Combining N-representability conditions on a budget: 8 electrons in 7 orbitals of BS⁻ at 3.25 Å

BS⁻, with its nuclei 3.25 Å apart along z. We keep 8 electrons in 7 localized RHF/cc-pVDZ orbitals, and freeze the other 14. Filled in the mean field: 1 = s(B), 2 = σ(B–S), 3 = px(S), 4 = py(S). Empty: 5 = px(B), 6 = py(B), 7 = σ*(B–S).

H = Σ h_pq E_pq + ½ Σ (pq|rs)(E_pq E_rs − δ_qr E_ps), where E_pq = a_p†a_q + b_p†b_q, and a and b annihilate up and down electrons. Our bounds are for this finite model, defined by these rounded integrals, with h_pq = h_qp, (pq|rs) = (qp|rs) = (rs|pq) and all others zero. Repulsion integrals under 2 were replaced by their mean field. All energies are in millihartree.
h11 = −1940, h22 = −2009, h33 = −2136, h44 = −2136, h55 = −1762, h66 = −1762, h77 = −2045, h12 = −132, h17 = −105, h27 = 186, h35 = 30, h46 = 30
(11|11) = 470, (11|22) = 297, (11|33) = 147, (11|44) = 147, (11|55) = 449, (11|66) = 449, (11|77) = 286, (22|22) = 331, (22|33) = 269, (22|44) = 269, (22|55) = 301, (22|66) = 301, (22|77) = 327, (33|33) = 448, (33|44) = 399, (33|55) = 158, (33|66) = 157, (33|77) = 314, (44|44) = 448, (44|55) = 157, (44|66) = 158, (44|77) = 314, (55|55) = 478, (55|66) = 429, (55|77) = 289, (66|66) = 478, (66|77) = 289, (77|77) = 354
(12|12) = 38, (15|15) = 92, (16|16) = 92, (17|17) = 38, (23|23) = 11, (24|24) = 11, (25|25) = 14, (26|26) = 14, (27|27) = 125, (34|34) = 25, (35|35) = 3, (37|37) = 15, (46|46) = 3, (47|47) = 15, (56|56) = 25, (57|57) = 13, (67|67) = 13
(11|12) = −15, (11|17) = −20, (11|27) = 127, (11|35) = 17, (11|46) = 17, (22|12) = 30, (22|17) = 26, (22|27) = 16, (22|35) = 2, (22|46) = 2, (33|12) = 15, (33|17) = 20, (33|27) = −111, (33|35) = −23, (33|46) = −19, (44|12) = 15, (44|17) = 20, (44|27) = −111, (44|35) = −19, (44|46) = −23, (55|12) = 11, (55|17) = 6, (55|27) = 119, (55|35) = 19, (55|46) = 16, (66|12) = 11, (66|17) = 6, (66|27) = 119, (66|35) = 16, (66|46) = 19, (77|12) = 22, (77|17) = 22, (77|27) = −17, (77|35) = −4, (77|46) = −4
(12|17) = 38, (12|27) = 5, (13|15) = 5, (14|16) = 5, (15|23) = 4, (15|25) = 11, (15|57) = 10, (16|24) = 4, (16|26) = 11, (16|67) = 10, (23|25) = 2, (23|37) = −12, (23|57) = 3, (24|26) = 2, (24|47) = −12, (24|67) = 3, (25|57) = 13, (26|67) = 13, (27|35) = 16, (27|46) = 16, (34|36) = −2, (34|45) = −2, (35|46) = 3

What is the best lower bound on the energy E of the lowest singlet that we can find, if the conditions that we add to P, Q and G may cost 1500 in all? The variational 2-RDM (two-electron reduced density matrix) lower bound, or bootstrap, is a semidefinite program. Its unknowns are the one- and two-body moments (expectation values), and it minimizes ⟨H⟩ under conditions that the true state meets. The moments that it finds, the minimizer, need not be those of any state. They can be taken real, and averaged over spin rotations and the changes of orbitals' signs that leave H unchanged. We start with the sum rules ⟨N⟩ = 8, ⟨E_pq N⟩ = 8⟨E_pq⟩ and ⟨S²⟩ = 0, and with ⟨O†O⟩ ≥ 0 for every O that removes two electrons (the P condition), adds two (Q) or moves one (G).

For orbital 1, say, α1 = a1†a1, β1 = b1†b1, α1′ = 1 − α1, n1 = E11, m1 = 2 − n1, S1 is its spin, and z1, s1 and d1 project on zero, single and double occupation. A configuration lists the number of electrons in each orbital. The upper bound comes from a trial state, here the lowest singlet eigenvector, at −8900.779. Its main configurations, with their weights rounded down, are 2222000 49.8%, 2112101 8.8%, 2121011 8.8%, 2212100 8.4%, 2221010 8.4%, 2022002 5.6%. Numbers are computed in floating point unless they are called proved. Proved bounds are rounded outwards. Unproved energies and gains can be off by 1 in their last digit, as we round them so that they add up. Working uses the printed numbers, an expectation value given without working uses the unrounded moments, and a 0 may be a small number rounded.

P, Q and G give −8918.242, which leaves a gap of 17.463. We show a few of the moments, rounded, in units of 10⁻³. We mostly pick ones that differ a lot from the trial state's, or that a test below depends on.
moment | meaning | trial state | minimizer
n5 | electrons in px(B) | 240 | 347
n6 | electrons in py(B) | 240 | 347
z1 | s(B) empty | 45 | 65
m1n5 | holes in s(B) times electrons in px(B) | 101 | 185
m1n6 | holes in s(B) times electrons in py(B) | 101 | 185
S1·S6 | spin correlation of s(B) and py(B) | 0 | 13
E72 | an electron from σ(B–S) to σ*(B–S) | −430 | −476
Against the trial state, the minimizer changes the terms of H that move no electrons by +51.40. Among the others, it saves most on moving an electron from σ(B–S) to σ*(B–S) (−46.15).
With K = n5 + n6 + n7 electrons excited, ⟨K(K − 1)⟩/⟨K⟩ would be 1 for double excitations alone. It is 1.00 in the trial state and 1.28 in the minimizer, whose excitations come in larger bunches.

Erdahl's T1 condition is ⟨O†O + OO†⟩ ≥ 0 for any sum O of products of three annihilators. The three-body terms cancel. T2 is like T1, but for products of a creator followed by two annihilators. The negative eigenvalues of the whole T1 matrix, over spin orbitals, add up to −587 in those units, with most weight on products of the orbitals 156 (16%), 127 (12%), 157 (5%) and 167 (5%). Those of T2 add up to −3188, led by 1†15 (3%), 1†16 (3%), 1†17 (2%) and 1†13 (2%).

To find the numbered tests, we scan thousands of simple inequalities at the minimizer, and pick a few that it breaks, favouring short ones with a large estimated gain.

(1) An odd number of electrons in s(B), px(B) and py(B) leaves a net spin. With Y = m1 − n5 − n6 + 1 and T = S1 − S5 − S6, Y + 2Tz is odd, so its square is at least 1, and averaging over rotations gives 3Y² + 4T² ≥ 3.
⟨Y²⟩ = ⟨1 + 3 m1 − n5 − n6 + 2 z1 + 2 d5 + 2 d6 − 2 m1n5 − 2 m1n6 + 2 n5n6⟩ = 1000 + 3(153) − 347 − 347 + 2(65) + 2(44) + 2(44) − 2(185) − 2(185) + 2(62) = 455
⟨T²⟩ = ⟨¾ s1 + ¾ s5 + ¾ s6 − 2 S1·S5 − 2 S1·S6 + 2 S5·S6⟩ = ¾(24) + ¾(259) + ¾(259) − 2(13) − 2(13) + 2(−21) = 312.5
⟨3Y² + 4T² − 3⟩ = 3(455) + 4(312.5) − 3000 = −385, which is impossible. The trial state gives 188.

(2) The spin of py(B) can couple to s(B) only while that holds one electron, and S1·S6 is −¾ in a singlet and ¼ in a triplet. So S1·S6 ≤ ¼ s1.
⟨¼ s1 − S1·S6⟩ = ¼(24) − 13 = −7, which is impossible. The trial state gives 3.9.

(3) The spin of s(B) can't pair fully with px(S) and py(S) at once. They have spin j ≤ 1, and its product with a spin ½ is at least −(j + 1)/2. So S1·(S3 + S4) ≥ −s1.
⟨s1 + S1·S3 + S1·S4⟩ = 24 + (−16) + (−16) = −8, which is impossible. The trial state gives 14.5.

(4) W = S1·S3 − 3 S1·S6 vanishes unless s(B) has an unpaired electron. If only orbital 3 has one too, W ≥ −¾, and if only 6 has, W ≥ −¾. If both have, W is −½ in the quartet and ½ ± ½√13 in the doublets. So, rounding down, W ≥ −(11/8) s1.
⟨(11/8) s1 + S1·S3 − 3 S1·S6⟩ = (11/8)(24) + (−16) − 3(13) = −22, which is impossible. The trial state gives 20.6.

Braces limit O to some orbitals. Three sets in braces give the orbitals for each of O's three factors. Doublet or quartet limits O to that spin. We can ask that a few orbitals have a positive reduced density matrix, with only the electron numbers and spins that the other orbitals can complete. Its higher moments are new unknowns, shared with any other condition on those orbitals.
A condition's cost is its number of Lagrange multipliers: one for an equation or inequality, and r(r + 1)/2 for each spin block with r rows, which makes 3724 for P, Q and G. Its least eigenvalue is that of its matrix at the current minimizer, in the moments' units, with a row for each distinct product of operators. Its gain is the rise in the bound when we add it and solve again. A density matrix has a row for each allowed state. Higher moments are chosen to make the least eigenvalue as large as possible, even where kept conditions share them.
These are the candidates, each tried on its own. Some come from the tests. The others are of types drawn at random, with any orbitals picked from many choices for a large estimated gain, at this minimizer or at the one with another candidate added.
condition | cost | least eigenvalue | gain
(a) density matrix of {1,6} | 15 | −3.4 | 0.078
(b) density matrix of {1,2,7} | 105 | −2.0 | 1.909
(c) (4) for every choice of orbitals | 210 | – | 0.179
(d) quartet T2 on {1,2,3,4} | 300 | −9.1 | 1.394
(e) T2 on {1,2,7} | 423 | −22 | 1.351
(f) quartet T1 | 630 | −11 | 0.235
(g) T1 on {1,4,5,6,7} | 875 | −31 | 1.181
(h) doublet T1 on {1,2,7}{1,4,6}{5,6,7} | 946 | −34 | 1.952

Do the gains add? We try some pairs.
conditions | cost | sum of their gains | gain together
(a) and (c) | 225 | 0.257 | 0.219
(b) and (c) | 315 | 2.088 | 2.626
(b) and (d) | 405 | 3.303 | 3.577
(b) and (g) | 980 | 3.090 | 3.286
(b) and (h) | 1051 | 3.861 | 3.697
(c) and (e) | 633 | 1.530 | 2.025
(d) and (g) | 1175 | 2.575 | 1.663
(d) and (h) | 1246 | 3.346 | 2.235
(e) and (g) | 1298 | 2.532 | 3.100
(e) and (h) | 1369 | 3.303 | 3.527
(f) and (g) | 1505 | 1.416 | 1.213
(g) and (h) | 1821 | 3.133 | 2.017
Of these pairs, (g) and (h) overlap most, by 1.116. (e) and (g) help each other most, by 0.568.

These are all the combinations that fit the budget and leave no room for another candidate.
conditions | cost | sum of their gains | gain together
(a), (b), (c), (d) and (e) | 1053 | 4.911 | 3.577
(a), (b), (c), (d) and (f) | 1260 | 3.795 | 3.671
(a), (b), (c), (e) and (f) | 1383 | 3.752 | 2.817
(a), (b), (c) and (g) | 1205 | 3.347 | 3.318
(a), (b), (c) and (h) | 1276 | 4.118 | 3.701
(a), (b), (d), (e) and (f) | 1473 | 4.967 | 3.670
(a), (b), (d) and (g) | 1295 | 4.562 | 3.857
(a), (b), (d) and (h) | 1366 | 5.333 | 4.013
(a), (b), (e) and (g) | 1418 | 4.519 | 3.318
(a), (b), (e) and (h) | 1489 | 5.290 | 3.701
(a), (c), (d) and (g) | 1400 | 2.832 | 1.663
(a), (c), (d) and (h) | 1471 | 3.603 | 2.235
(b), (c), (d) and (g) | 1490 | 4.663 | 3.857
We keep (a), (b), (d) and (h). Adding up the separate gains would have made the same choice.

The gap is now 13.450. What is still wrong with the minimizer?
moment | meaning | trial state | minimizer
m3 | holes in px(S) | 201 | 275
n5 | electrons in px(B) | 240 | 313
m1m4 | holes in s(B) times holes in py(S) | 22 | 78
m1n5 | holes in s(B) times electrons in px(B) | 101 | 183
E72 | an electron from σ(B–S) to σ*(B–S) | −430 | −446
Against the trial state, the minimizer changes the terms of H that move no electrons by +37.00. Among the others, it saves most on moving an electron from σ(B–S) to σ*(B–S) (−30.02).
⟨K(K − 1)⟩/⟨K⟩ is 1.21, against 1.00 in the trial state.

The negative eigenvalues of T1 add up to −382, led by 135 (8%), 355 (7%), 466 (7%) and 155 (7%). Those of T2 add up to −2356, led by 1†15 (3%), 1†13 (2%), 6†15 (2%) and 7†15 (2%).

(5) An odd number of electrons in s(B), px(S) and px(B) leaves a net spin. With Y = m1 − m3 − 2 m4 − n5 + 1 and T = S1 + S3 + S5, Y + 2Tz is odd, so 3Y² + 4T² ≥ 3.
⟨Y²⟩ = ⟨1 + 3 m1 − m3 − n5 + 2 z1 + 2 z3 + 8 z4 + 2 d5 − 2 m1m3 − 4 m1m4 − 2 m1n5 + 4 m3m4 + 2 m3n5 + 4 m4n5⟩ = 1000 + 3(136) − 275 − 313 + 2(58) + 2(2) + 8(2) + 2(25) − 2(90) − 4(78) − 2(183) + 4(3) + 2(295) + 4(31) = 874
⟨T²⟩ = ⟨¾ s1 + ¾ s3 + ¾ s5 + 2 S1·S3 + 2 S1·S5 + 2 S3·S5⟩ = ¾(19) + ¾(272) + ¾(262) + 2(−2) + 2(2) + 2(−188) ≈ 39
⟨3Y² + 4T² − 3⟩ = 3(874) + 4(39) − 3000 = −222, which is impossible. The trial state gives 449.

(6) This tests the amplitude for moving a pair from px(B) to py(B) with the T1 operators u = a1a5b5 and v = a1a6b6, writing (u,v) for ⟨u†v + vu†⟩.
(u,u) = ⟨α1α5β5 + α1′α5′β5′⟩ = ⟨½ m1 + d5 − ½ m1n5⟩ = ½(136) + 25 − ½(183) = 1.5
(v,v) = ⟨α1α6β6 + α1′α6′β6′⟩ = ⟨½ m1 + d6 − ½ m1n6⟩ = ½(136) + 26 − ½(151) = 18.5
(u,v) = ⟨a6†b6†b5a5⟩ = ⟨½ E65²⟩ = ½(37) = 18.5
For O = u − v, (O,O) = 1.5 + 18.5 − 2(18.5) = −17, which is impossible. The trial state gives 15.7.

T2′ extends T2 by letting each of its two squares add its own single annihilators, on any of the same orbitals, to O.
Leaving out each addition in turn would lose 0.000, 1.778, 0.312 and 0.436. So the density matrix of {1,6} could now be dropped. For comparison, P, Q and G would leave 13.721 with all of T1 at a cost of 6958, or 4.879 with all of T2′ at a cost of 74781.

For the conditions that we kept, the Lagrange multipliers write H as a constant plus terms with nonnegative expectation values (a sum-of-squares certificate, too long to print). Rounding them and the trial state, checking in exact arithmetic and rounding the result outwards proves −8914.230 ≤ E ≤ −8900.779.
Evaluating the certificate in the trial state shows where the remaining gap is, rounded so as to add up: 0.226 in P, 2.823 in Q, 8.926 in G, 0.640 in the density matrix of {1,2,7}, 0.286 in quartet T2 on {1,2,3,4} and 0.549 in doublet T1 on {1,2,7}{1,4,6}{5,6,7}. The other condition has under 0.001.